Band bottom of a tetragonal array of quantum dots with space group P4/m

A particle in the infinite continuum has H = −∇²/(4π²) + V. The cell is spanned by perpendicular vectors of lengths 1, 1 and 1.25. With centres in fractional coordinates, V = −6 in balls of radius 0.13 centred at (1/8, 0.3, 0.2), (1/8, 0.3, 0.8), (0.3, 7/8, 0.2), (0.3, 7/8, 0.8), (0.7, 1/8, 0.2), (0.7, 1/8, 0.8), (7/8, 0.7, 0.2) and (7/8, 0.7, 0.8); and V = 0 elsewhere. Bound its least energy E₀.

Bounds are rounded outwards (lower ones down, upper ones up), and each term in a sum's upper bound is rounded up. Percentage widths come from the printed numbers.

The balls fill f = 8×(4π/3)×0.13³/1.25 ≈ 0.058898 of the cell. So ⟨V⟩ ≈ −0.3534, its variance is σ² ≈ 1.9954, and −6 ≤ E₀ ≤ −0.353. Wave vectors are listed in the reciprocal basis, so exp(2πi G·r) is periodic for integers G = (h, j, l), and |G|² = h² + j² + 0.64l². The ground state is periodic, and every wave but the constant has kinetic energy t = |G|² ≥ 0.64. Temple's bound fails, since 0.64 − 6 doesn't exceed ⟨V⟩. Capping all those t at 0.64 lowers H to 0.64 + V minus 0.64 times the projector on the constant. So E is a lower bound if 0.64 + V − E is positive, with harmonic mean at least 0.64. At E = −5.402 that mean is 1/(0.058898/0.042 + 0.941102/6.042) ≈ 0.6418.

The Fourier coefficients are V(G) = V f F S, where F = 3(sin x − x cos x)/x³ at x = 2π|G| × radius, and S is the mean of exp(−2πi G·r) over the centres. Let w sum |V(G)|² over a set of equivalent G, so that by Parseval the w total σ². Off the constant, H ≥ t − 6, so by the Schur complement any E below −5.36 with Σ w/(t − 6 − E) ≤ ⟨V⟩ − E is a lower bound. Try E = −5.365, with F and w calculated from unrounded values:

G | count | t | x | F | S | w | w/(t − 0.635) ≤
(0, 0, 1) | 2 | 0.64 | 0.65 | 0.958 | 0.309 | 0.021887 | 4.3774
(1, 0, 0) | 4 | 1 | 0.82 | 0.935 | 0.199 | 0.0173 | 0.0474
(1, 0, 1) | 8 | 1.64 | 1.05 | 0.895 | 0.062 | 0.00303 | 0.0031
(1, 1, 0) | 4 | 2 | 1.16 | 0.873 | −0.219 | 0.0182 | 0.0134
(0, 0, 2) | 2 | 2.56 | 1.31 | 0.839 | −0.809 | 0.1152 | 0.0599
(1, 1, 1) | 8 | 2.64 | 1.33 | 0.835 | −0.068 | 0.00317 | 0.0016
(1, 0, 2) | 8 | 3.56 | 1.54 | 0.782 | −0.161 | 0.0158 | 0.0055
(2, 0, 0) | 4 | 4 | 1.63 | 0.757 | −0.405 | 0.0469 | 0.0140

The remaining 1.754, or 88% of σ², has t ≥ 4.56 and adds at most 0.4469. The total, 4.9692, is under ⟨V⟩ − E ≥ 5.0116, so E₀ ≥ −5.365, which beats −5.402.

In real space, cut out a ball of radius 0.229 around each dot, with a free (Neumann) wall, which can only lower the energy. These don't overlap, and H ≥ 0 between them. At E = −1.681 the radial solution sin(qr)/r has q ≈ 13.058, no node, and u′/u ≈ −9.356 at r = 0.13. The outer solution, with decay rate 8.1464 and no slope at the wall, has the lower value −9.362 there. Joined, they make a positive u with Hu ≥ Eu, so E₀ ≥ −1.681, which is better than −5.365.

Now keep all waves below t = Λ, and write [g] for a function's matrix in them. Schur's bound subtracts ([V²] − [V]²)/(Λ − 6 − E) from [V]. Capping the kinetic energy at Λ replaces [V] by [1/(Λ + V − E)]⁻¹ − Λ + E, since a positive g is at least [1/g]⁻¹. Either way, E is a lower bound if t plus that matrix has no eigenvalue below E.

waves | Λ | Ritz (upper) | Schur | capped | width/(⟨V⟩ − E₀) | time
1 | 0.640 | −0.35 | −5.74 | −5.41 | 753% | 3 ms
19 | 2.56 | −0.40 | −4.34 | −3.74 | 497% | 4 ms
41 | 4.56 | −0.48 | −3.19 | −2.43 | 290% | 7 ms
139 | 9.64 | −0.77 | −1.71 | −1.35 | 86% | 23 ms
399 | 18.2 | −0.98 | −1.18 | −1.13 | 22% | 0.2 s
1011 | 33.4 | −1.025 | −1.079 | −1.074 | 7.3% | 2.1 s

So −1.074 ≤ E₀ ≤ −1.025. The table's percentages take ⟨V⟩ − E₀ as 0.6716. From 139 waves on, the width falls about as Λ^−2.0. The Ritz state has kinetic energy 1.2, and 37% of its weight in the balls, which fill 5.9%.

Second-order perturbation theory has Σw/t ≈ 0.0342 + 0.0173 + 0.0018 + 0.0091 + 0.0450 + 0.0012 + 0.0044 + 0.0117, plus at most 0.3847. Its energy, in [−0.863, −0.478], is provably too high.

At other strengths:

V scaled by | ⟨V⟩ | capped, one wave | E₀ from 399 waves
−1 | 0.353 | 0.034 | [0.1797, 0.1894]
0.25 | −0.088 | −0.922 | [−0.1129, −0.1100]
1 | −0.353 | −5.402 | [−1.13, −0.98]
4 | −1.414 | −23.399 | [−15.9, −13.1]